The dipole polarizability of a harmonic well with a repulsive 1/r² core, in three dimensions

One particle moves in the 3D continuum with H = −½∇² + V and V = 3/(8r²) + r²/2. The positive function ψ = r^(1/2) exp(−r²/2) solves Hψ = Eψ with E = 2, and so is the ground state. For W = r cos θ, bound α = 2⟨Wψ|(H − E)⁻¹|Wψ⟩/⟨ψ|ψ⟩ from both sides, using only averages in ψ. Bounds are rounded outwards. Widths are taken from the printed bounds; other table entries, intermediate steps and diagnostics use unrounded values.

As an exception, percentages come from the printed numbers.

The density ψ² has ⟨r²⟩ = 2 and ⟨r⁴⟩ = 6. With u = rψ′/ψ, ⟨u²⟩ = 17/4, ⟨u²r²⟩ = 37/2 and ⟨u²r⁴⟩ = 195/2, and by parts ⟨2urᵏ⟩ = −(k + 3)⟨rᵏ⟩. The angular factor Y = cos θ has mean square 1/3, and −r²∇²Y = 2Y.

For a trial response Fψ, the energy above E is ½⟨|∇F|²⟩, so Hylleraas's principle reads α ≥ ⟨4FW − |∇F|²⟩. With F = f(r)Y this is (1/3)⟨4fr − f′² − 2f²/r²⟩. The best multiple of r gives Kirkwood's α ≥ (1/3)×4²/3 = 16/9 ≈ 1.777. Adding r³ gives the matrix [3, 10; 10, 66] and source v = (4, 12), so f = 72r/49 − 2r³/49 and α ≥ (1/3)×(264/49) = 88/49 ≈ 1.7959.

From above, take any flow J that carries the induced charge, −∇·(ψ²J) = 2ψ²W. Then ⟨4FW − |∇F|²⟩ = ⟨|J|² − |J − ∇F|²⟩, so α ≤ ⟨|J|²⟩ (Thomson's principle), with no need for a gap. For J = aY r̂ + br∇Y, any a(r) fixes 2b = 2r² + ra′ + (2 + 2u)a, and α ≤ (1/3)⟨a² + 2b²⟩. A purely angular flow gives α ≤ (2/3)⟨r⁴⟩ = 4. For a = c, the bound is (1/6)[24 − 2×12c + Bc²], with B = 4×(17/4) − 6 = 11. At c = 12/11 it is α ≤ 20/11 ≈ 1.819. Two terms have B = [11, 34; 34, 162] and the source 3v, so a = 360/313 − 6r²/313 and α ≤ 568/313 ≈ 1.8147.

With n terms on each side (powers 1, 3, 5, 7, … in f, and one lower in a):
n | ms | α ≥ | α ≤ | width/α
1 | 0.9 | 1.777 | 1.819 | 2.3%
2 | 2 | 1.795 | 1.815 | 1.1%
3 | 4 | 1.802 | 1.814 | 0.66%
4 | 6 | 1.8052 | 1.8127 | 0.41%
6 | 18 | 1.8079 | 1.8121 | 0.23%
8 | 35 | 1.8091 | 1.8118 | 0.15%
12 | 92 | 1.8101 | 1.8115 | 0.077%

Before rounding, the width is exactly ⟨|J − ∇F|²⟩. Kirkwood's value, 16/9, is 1.8% too low. Read backwards with the last row, Unsöld's α ≤ 2⟨W²⟩/Δ limits the gap Δ from E to this channel's spectrum to at most 0.7367.